Using the spin of an open shell in a 2-RDM bound: 7 electrons in 6 orbitals of the radical cation of propadienone with its C3–O bond stretched to 1.30 Å

C₃H₂O⁺, the radical cation of propadienone (SMILES C=C=C=O, with its heavy atoms numbered from the left), with its C3–O bond stretched from 1.13 to 1.30 Å. It lies in the yz plane. Bond lengths in Å: C2–C3 1.31. We keep 7 electrons in 6 localized ROHF/cc-pVDZ orbitals of the doublet, and freeze the other 20. Filled in the mean field: 1 = σ(C3–O), 2 = πx(C3–O), 3 = πy(C3–O). Half filled: 4 = py(C2) + py(C3) − py(O). Empty: 5 = σ*(C3–O), 6 = πy*(C2–C3–O).

H = Σ h_pq E_pq + ½ Σ (pq|rs)(E_pq E_rs − δ_qr E_ps), where E_pq = a_p†a_q + b_p†b_q, and a and b annihilate up and down electrons. Our bounds are for this finite model, defined by these rounded integrals, with h_pq = h_qp, (pq|rs) = (qp|rs) = (rs|pq) and all others zero. All energies are in millihartree.
h11 = −4952, h22 = −4005, h33 = −3901, h44 = −2696, h55 = −3617, h66 = −2684, h15 = 429, h34 = 483, h36 = −103, h46 = 667
(11|11) = 852, (11|22) = 625, (11|33) = 604, (11|44) = 371, (11|55) = 755, (11|66) = 453, (22|22) = 635, (22|33) = 545, (22|44) = 334, (22|55) = 600, (22|66) = 371, (33|33) = 564, (33|44) = 362, (33|55) = 581, (33|66) = 408, (44|44) = 417, (44|55) = 374, (44|66) = 425, (55|55) = 723, (55|66) = 453, (66|66) = 485
(12|12) = 68, (13|13) = 66, (14|14) = 10, (15|15) = 186, (16|16) = 22, (23|23) = 24, (24|24) = 7, (25|25) = 35, (26|26) = 7, (34|34) = 103, (35|35) = 34, (36|36) = 85, (45|45) = 13, (46|46) = 121, (56|56) = 34
(11|15) = −72, (11|34) = −93, (11|36) = −6, (11|46) = −137, (22|15) = −114, (22|34) = −122, (22|36) = 52, (22|46) = −118, (33|15) = −79, (33|34) = −106, (33|36) = 34, (33|46) = −121, (44|15) = 4, (44|34) = 28, (44|36) = −2, (44|46) = 29, (55|15) = −70, (55|34) = −86, (55|36) = −1, (55|46) = −136, (66|15) = 46, (66|34) = 38, (66|36) = −44, (66|46) = −9
(12|25) = −16, (13|14) = −14, (13|16) = −12, (13|35) = −7, (13|45) = 25, (13|56) = −40, (14|16) = −9, (14|35) = 16, (14|45) = −5, (14|56) = 1, (15|34) = 94, (15|36) = −94, (15|46) = 18, (16|35) = −24, (16|45) = −4, (16|56) = 19, (23|24) = −10, (23|26) = 6, (24|26) = −6, (34|36) = −70, (34|46) = 55, (35|45) = −5, (35|56) = −8, (36|46) = 13, (45|56) = −17

How cheaply can we narrow the window on the energy E of the lowest doublet, and how much comes from its spin alone? The variational 2-RDM (two-electron reduced density matrix) lower bound, or bootstrap, is a semidefinite program. Its unknowns are the one- and two-body moments (expectation values), and it minimizes ⟨H⟩ under conditions that the true state meets. The moments that it finds, the minimizer, need not be those of any state. They can be taken real, and averaged over spin rotations and the changes of orbitals' signs that leave H unchanged. For an open shell, averaging over rotations makes the program smaller but the bound weaker. We start with the sum rules ⟨N⟩ = 7, ⟨E_pq N⟩ = 7⟨E_pq⟩ and ⟨S²⟩ = ¾, and with ⟨O†O⟩ ≥ 0 for every O that removes two electrons (the P condition), adds two (Q) or moves one (G). Our plan from the start is to take the state with Sz = S in place of the average over rotations. In the first step we compare that with some cheap conditions, and then we set a target for the gap. At each later step we try further conditions, going on to larger ones, up to a limit, if none gains much. We shortlist them by their results, and from that list keep the cheapest that meets the target, or else the cheapest that gains at least nine tenths as much as the best.

For orbital 1, say, α1 = a1†a1, β1 = b1†b1, α1′ = 1 − α1, n1 = E11, m1 = 2 − n1, q1 = n1 − 1, S1 is its spin, and z1, s1 and d1 project on zero, single and double occupation. A configuration lists the number of electrons in each orbital. The upper bound comes from a trial state, here the lowest doublet eigenvector, at −17624.691. Its main configurations, with their weights rounded down, are 222100 93.7%, 221200 1.6%, 221101 1.4%, 220102 0.67%, 121111 0.61%, 121210 0.51%. Numbers are computed in floating point unless they are called proved. Proved bounds are rounded outwards. Unproved energies and gains can be off by 1 in their last digit, as we round them so that they add up. Working uses the printed numbers, an expectation value given without working uses the unrounded moments, and a 0 may be a small number rounded.

Step 1. P, Q and G give −17633.332, which leaves a gap of 8.641. We show a few of the moments, rounded, in units of 10⁻⁴. We mostly pick ones that differ a lot from the trial state's, or that a test below depends on.
moment | meaning | trial state | minimizer
d5 | σ*(C3–O) doubly occupied | 53 | 80
n5n6 | electrons in σ*(C3–O) times electrons in πy*(C2–C3–O) | 72 | 252
S1·S4 | spin correlation of σ(C3–O) and orbital 4 | −7 | 46
S3·S5 | spin correlation of πy(C3–O) and σ*(C3–O) | 23 | 51
S4·S5 | spin correlation of orbital 4 and σ*(C3–O) | 3 | 37
E64² | a pair from orbital 4 to πy*(C2–C3–O) | −77 | −261
E61E53 | electrons from σ(C3–O) to πy*(C2–C3–O) and from πy(C3–O) to σ*(C3–O) | −100 | 189
Against the trial state, the minimizer changes the terms of H that move no electrons by +11.11. Among the others, it saves most on moving two electrons from σ(C3–O) and πy(C3–O) to σ*(C3–O) and πy*(C2–C3–O) (−4.89), then a pair from orbital 4 to πy*(C2–C3–O) (−2.23), then a pair from πy(C3–O) to πy*(C2–C3–O) (−1.89).

In this step we search separately for inequalities that involve the total spin, and reserve up to two numbered tests for them, even if other kinds of test promise more. To find the other numbered tests, we scan thousands of simple inequalities and equations at the minimizer, and pick a few that it breaks, favouring short ones with a large estimated gain. For contrast, we sometimes add one that it meets.

(1) Let T = S1 + S5, the spin of σ(C3–O) and σ*(C3–O), and R = S − T. They must couple to spin ½, so T·S = ½(S² + T² − R²) is 0 if T² = 0, and otherwise has these ranges: T² = ¾, −¼ to ¾; T² = 2, −½ to 1. So T² − T·S ≥ 0.
⟨T·R⟩ = ⟨S1·S2 + S1·S3 + S1·S4 + S1·S6 + S2·S5 + S3·S5 + S4·S5 + S5·S6⟩ = 7 + (−79) + 46 + 37 + (−1) + 51 + 37 + (−43) = 55
With T·S = T² + T·R, ⟨T² − T·S⟩ = ⟨−T·R⟩ = −55, which is impossible. The trial state gives 29.4. Mixing in 55/84.4 ≈ 65% of the trial state would repair it, so alone it can close at most that much of the gap.

(2) An odd number of electrons in orbital 4 leaves a net spin. With Y = q4 and T = 2 S1 − S4 + 2 S5, Y + 2Tz is odd, so its square is at least 1, and averaging over rotations gives 3Y² + 4T² ≥ 3.
⟨Y²⟩ = ⟨1 − s4⟩ = 10000 − 9645 = 355
⟨T²⟩ = ⟨3 s1 + ¾ s4 + 3 s5 − 4 S1·S4 + 8 S1·S5 − 4 S4·S5⟩ = 3(138) + ¾(9645) + 3(105) − 4(46) + 8(−78) − 4(37) ≈ 7007
⟨3Y² + 4T² − 3⟩ = 3(355) + 4(7007) − 30000 = −907, which is impossible. The trial state gives 597. So alone it can close at most 907/1504 ≈ 60% of the gap.

(3) W = 3 S1·S5 − 5 S3·S5 vanishes unless σ*(C3–O) has an unpaired electron. If only orbital 1 has one too, W ≥ −9/4, and if only 3 has, W ≥ −5/4. If both have, W is −½ in the quartet and −3 or 4 in the doublets. So W ≥ −3 s5.
⟨3 s5 + 3 S1·S5 − 5 S3·S5⟩ = 3(105) + 3(−78) − 5(51) = −174, which is impossible. The trial state gives 23.2.

Erdahl's T1 condition is ⟨O†O + OO†⟩ ≥ 0 for any sum O of products of three annihilators. The three-body terms cancel. T2 is like T1, but for products of a creator followed by two annihilators. Braces limit O to some orbitals. Three sets in braces give the orbitals for each of O's three factors. We can ask that a few orbitals have a positive reduced density matrix, with only the electron numbers and spins that the other orbitals can complete. Its higher moments are new unknowns, shared with any other condition on those orbitals.
A condition's cost is its number of Lagrange multipliers: one for an equation or inequality, and r(r + 1)/2 for each spin block with r rows, which makes 2034 for P, Q and G. Its least eigenvalue is that of its matrix at the current minimizer, in the moments' units, with a row for each distinct product of operators. Its gain is the rise in the bound when we add it and solve again. A density matrix has a row for each allowed state. Higher moments are chosen to make the least eigenvalue as large as possible, even where kept conditions share them.
Instead of averaging over rotations, we can take the member |ψ⟩ of the multiplet with Sz = S. Its up and down moments are then separate unknowns, the sum rules say that N↑ − 4, N↓ − 3 and S₊ = Σ a_p†b_p annihilate it, and each block has one change in Sz instead of one spin.
To search for good orbitals for a type of condition, we estimate the gains of many choices, solve with up to three of the most promising, and list the best. Other candidates may just take the orbitals of a numbered test. In all we solve with 16 conditions, and list 11.
condition | cost | least eigenvalue | gain
(2) alone | 1 | – | 0.373
(1) alone | 1 | – | 0.193
(1) for every choice of orbitals | 15 | – | 0.252
density matrix of {1,3,5} | 104 | −3.3 | 1.268
density matrix of {1,4,5} | 104 | −5.0 | 0.694
(3) for every choice of orbitals | 120 | – | 0.640
T2 on {1,5}†{4,6}{3,4,6} | 157 | −68 | 2.729
density matrices of {1,3,5}, {1,4,5}, {3,4,6} and {3,5,6} | 416 | −8.4 | 4.539
density matrix of {1,3,5,6} | 846 | −1.2 | 4.099
T1 on {1,3,4,5,6} | 875 | −75 | 5.399
P, Q and G for Sz = S | 5772 | – | 5.841
Taking Sz = S gains most in this table, but we put a low cap on the others' cost. Adding all of T1 instead would gain 6.223 at a cost of 2695. As planned, we take Sz = S from now on, and the gap falls to 2.800. We set a target of 0.2.

Step 2.
moment | meaning | trial state | minimizer
d5 | σ*(C3–O) doubly occupied | 53 | 69
m2 | holes in πx(C3–O) | 10 | 37
α3 − β3 | spin density of πy(C3–O) | 372 | 397
α4 − β4 | spin density of orbital 4 | 9524 | 9470
E51² | a pair from σ(C3–O) to σ*(C3–O) | −1309 | −1401

(4) An orbital that is empty or doubly occupied acts as a spin ½ (Anderson's pseudospin), which adding a pair flips. W = ¼[(n1 − 1)(n2 − 1) + (E12² + E21²)] is a product of the pseudospins of σ(C3–O) and πx(C3–O). It is ¼ or −¾ if neither is singly occupied, and otherwise 0. So W ≤ ¼(1 − s1).
⟨¼(1 − s1) − W⟩ = ⟨¼ α2′ + ¼ β2′ + ½ α1′β1′ − ¼ α1′α2′ − ¼ β1′α2′ − ¼ α1′β2′ − ¼ β1′β2′ − a2†b2†b1a1⟩ = ¼(13) + ¼(24) + ½(51) − ¼(6) − ¼(6) − ¼(1) − ¼(13) − 24 = 4.25, so it holds. The trial state gives 10.5.

(5) This tests the amplitude for moving an electron from orbital 4 to πy*(C2–C3–O) with the T2 operators u = a5†b1b5, v = a3†b1b3 and w = a6†b1b4, writing (u,v) for ⟨u†v + vu†⟩.
(u,u) = ⟨β1α5′β5 + β1′α5β5′⟩ = ⟨β5 + β1′α5 − β1′β5 − α5β5⟩ = 109 + 63 − 103 − 69 = 0
(v,v) = ⟨β1α3′β3 + β1′α3β3′⟩ = ⟨α3′ − β1′α3′ + β1′β3′ − α3′β3′⟩ = 171 − 39 + 34 − 142 = 24
(w,w) = ⟨β1β4α6′ + β1′β4′α6⟩ = ⟨β4 − β1′β4 + β1′α6 − β4α6⟩ = 404 − 30 + 36 − 159 = 251
(u,v) = ⟨−a3†b5†b3a5⟩ = 23
(u,w) = ⟨−a6†b5†b4a5⟩ = 34
(v,w) = ⟨−a6†b3†b4a3⟩ = −13
For O = 6u − 3v − w, (O,O) = 36(0) + 9(24) + 251 − 36(23) − 12(34) + 6(−13) = −847, which is impossible. The trial state gives 166.

(6) In a doublet, the spins of πx(C3–O) and orbital 4 are correlated equally along every axis, since 3 S2z S4z − S2·S4 has spin 2, which can't couple ½ to ½.
⟨3 S2z S4z − S2·S4⟩ = ⟨−½ α2′α4 + ½ β2′α4 + ½ α2′β4 + a2†b4†b2a4 − ½ β2′β4⟩ = −½(13) + ½(12) + ½(7) + (−1) − ½(21) = −8.5, which is impossible.

Spin-resolved P, Q and G count only the part of O|ψ⟩ whose spin equals its Sz = M ≥ 0. With O′ = [S₊, O] and O″ = [S₊, O′], its squared norm is ⟨O†O⟩ − ⟨O′†O′⟩/(2M + 2) + ⟨O″†O″⟩/(2(2M + 2)(2M + 3)). The quadrupole sum rules say that all two-body operators of spin 2 have zero expectation in a doublet.
We solve with 12 conditions, and list 10.
condition | cost | least eigenvalue | gain
(5) with any coefficients | 6 | −18 | 0.255
T1 on {1,2,5} | 92 | −8.5 | 0.135
quadrupole sum rules | 120 | – | 0.452
density matrix of {1,3,5} | 218 | – | 0.603
T2 on {3,4,6}†{1,5}{1,5} | 252 | −23 | 0.384
spin-resolved P | 786 | −9.6 | 0.026
spin-resolved Q | 786 | −15 | 0.126
T2 on {3,5,6}†{1}{3,4,5} | 846 | −20 | 0.436
density matrices of {1,2,5}, {1,3,5}, {1,5,6} and {3,5,6} | 872 | – | 0.982
spin-resolved G | 3294 | −17 | 0.670
We keep the density matrices of {1,2,5}, {1,3,5}, {1,5,6} and {3,5,6}, and the gap falls to 1.818.

Step 3. The unit is now 10⁻⁵.
moment | meaning | trial state | minimizer
z2 | πx(C3–O) empty | 48 | 86
n5n6 | electrons in σ*(C3–O) times electrons in πy*(C2–C3–O) | 719 | 1100
α3 − β3 | spin density of πy(C3–O) | 3720 | 3860
α4 − β4 | spin density of orbital 4 | 95240 | 94933
E51² | a pair from σ(C3–O) to σ*(C3–O) | −13092 | −13824

(7) X = α2′ + β4 − β2′ takes integer values, so X(X − 1) ≥ 0.
⟨½X(X − 1)⟩ = ⟨β2′ − α2′β2′ + α2′β4 − β2′β4⟩ = 121 − 86 + 31 − 108 = −42, which is impossible. The trial state gives 0.

T2′ extends T2 by letting each of its two squares add its own single annihilators, on any of the same orbitals, to O.
We solve with 20 conditions, and list 12. From a long list like this one we also drop some at random, but never the best of all.
condition | cost | least eigenvalue | gain
density matrix of {2,4} | 26 | – | 0.013
quadrupole sum rules | 120 | – | 0.120
density matrix of {3,4,6} | 218 | – | 0.162
T2 on {1,5}†{4}{3,4,6} | 230 | −129 | 0.295
T1 on {3,4,5,6} | 620 | −57 | 0.160
spin-resolved Q | 786 | −33 | 0.033
spin-resolved P | 786 | −65 | 0.021
T2′ on {3,4,6} | 1896 | −15 | 0.027
T2′ on {1,5}†{3,5}{3,4,5,6} | 2090 | −119 | 0.291
T1 on {1,3,4,5,6} | 2660 | −161 | 0.941
spin-resolved G | 3294 | −151 | 0.394
T2 on {1,3,5,6}†{1,4}{1,5,6} | 4580 | −54 | 0.102
We keep T1 on {1,3,4,5,6}, and the gap falls to 0.877.

Step 4. The unit is now 10⁻⁴.
moment | meaning | trial state | minimizer
d5 | σ*(C3–O) doubly occupied | 53 | 57
m2 | holes in πx(C3–O) | 10 | 21
z2 | πx(C3–O) empty | 5 | 9
α3 − β3 | spin density of πy(C3–O) | 372 | 377
α4 − β4 | spin density of orbital 4 | 9524 | 9510
Against the trial state, the minimizer changes the terms of H that move no electrons by +2.17. Among the others, it saves most on moving two electrons from σ(C3–O) and πy(C3–O) to σ*(C3–O) and πy*(C2–C3–O) (−0.76), then two electrons from σ(C3–O) and πy(C3–O) to orbital 4 and σ*(C3–O) (−0.48), then a pair from σ(C3–O) to σ*(C3–O) (−0.47).

(8) This tests the amplitude for moving two electrons from πy(C3–O) and σ*(C3–O) to σ(C3–O) and πy*(C2–C3–O) with the T2 operators u = a5†b1b5, v = a3†b1b3, w = a6†b1b6 and x = a6†b3b5.
(u,u) = ⟨β1α5′β5 + β1′α5β5′⟩ = ⟨β5 + β1′α5 − β1′β5 − α5β5⟩ = 106 + 54 − 93 − 57 = 10
(v,v) = ⟨β1α3′β3 + β1′α3β3′⟩ = ⟨α3′ − β1′α3′ + β1′β3′ − α3′β3′⟩ = 160 − 25 + 32 − 128 = 39
(w,w) = ⟨β1α6′β6 + β1′α6β6′⟩ = ⟨β6 + β1′α6 − β1′β6 − α6β6⟩ = 170 + 23 − 14 − 81 = 98
(x,x) = ⟨β3β5α6′ + β3′β5′α6⟩ = ⟨β5 − β3′β5 + β3′α6 − β5α6⟩ = 106 − 42 + 231 − 30 = 265
(u,v) = ⟨−a3†b5†b3a5⟩ = 17
(u,w) = ⟨−a5†b6†b5a6⟩ = −18
(u,x) = ⟨−a6†b1†b3a5⟩ = −55
(v,w) = ⟨−a3†b6†b3a6⟩ = −5
(v,x) = ⟨a6†b1†b5a3⟩ = −69
(w,x) = ⟨b1†b6†b5b3⟩ = 63
For O = 8u − v + w + x, (O,O) = 64(10) + 39 + 98 + 265 − 16(17) + 16(−18) + 16(−55) − 2(−5) − 2(−69) + 2(63) = −124, which is impossible. The trial state gives 51. So alone it can close at most 124/175 ≈ 71% of the gap.

(9) X = β2′ + α3′ − α2′ takes integer values, so X(X − 1) ≥ 0.
⟨½X(X − 1)⟩ = ⟨α2′ − α2′β2′ − α2′α3′ + β2′α3′⟩ = 9.1 − 8.9 − 3.4 + 1.9 = −1.3, which is impossible. The trial state gives 0.

The Brillouin conditions are ⟨[H, E_pq]⟩ = 0, which holds in any eigenstate.
We solve with 17 conditions, and list 12.
condition | cost | least eigenvalue | gain
(8) alone | 1 | – | 0.039
(8) with any coefficients | 10 | −2.4 | 0.046
Brillouin conditions | 15 | – | 0.000
density matrix of {2,3} | 26 | – | 0.004
(9) for every choice of orbitals | 30 | – | 0.003
quadrupole sum rules | 120 | – | 0.083
spin-resolved P | 786 | −0.01 | 0.000
spin-resolved Q | 786 | −1.8 | 0.020
spin-resolved G | 3294 | −2.7 | 0.039
all of T1 | 8610 | −4.6 | 0.229
T2 on {1,3,4,5,6}†{1,3,5,6}{1,3,5,6} | 13140 | −3.5 | 0.190
T2′ on {1,3,4,5,6}†{1,3,5,6}{1,4,5,6} | 33350 | −9.8 | 0.713
The last addition has cut the gain of spin-resolved G from 0.394 to 0.039. We keep T2′ on {1,3,4,5,6}†{1,3,5,6}{1,4,5,6}, and the gap falls to 0.164.

That meets the target. All three spin-resolved conditions and the quadrupole sum rules, in place of our additions, would leave 1.735. Leaving out each addition in turn would lose 0.007, 0.017 and 0.713. So T1 on {1,3,4,5,6}, the costliest that the target can spare, could now be dropped, which would save 2660 and leave a gap of 0.181. For comparison, P, Q and G for Sz = S would leave 0.916 with all of T1 at a cost of 8610, or 0.055 with all of T2′ at a cost of 109632.

For the conditions that we kept, the Lagrange multipliers write H as a constant plus terms with nonnegative expectation values (a sum-of-squares certificate, too long to print). Rounding them and the trial state, checking in exact arithmetic and rounding the result outwards proves −17624.855 ≤ E ≤ −17624.690.
Evaluating the certificate in the trial state shows where the remaining gap is, rounded so as to add up: 0.014 in P, 0.005 in Q, 0.046 in G, 0.003 in the density matrices of {1,2,5}, {1,3,5}, {1,5,6} and {3,5,6}, 0.004 in T1 on {1,3,4,5,6} and 0.092 in T2′ on {1,3,4,5,6}†{1,3,5,6}{1,4,5,6}.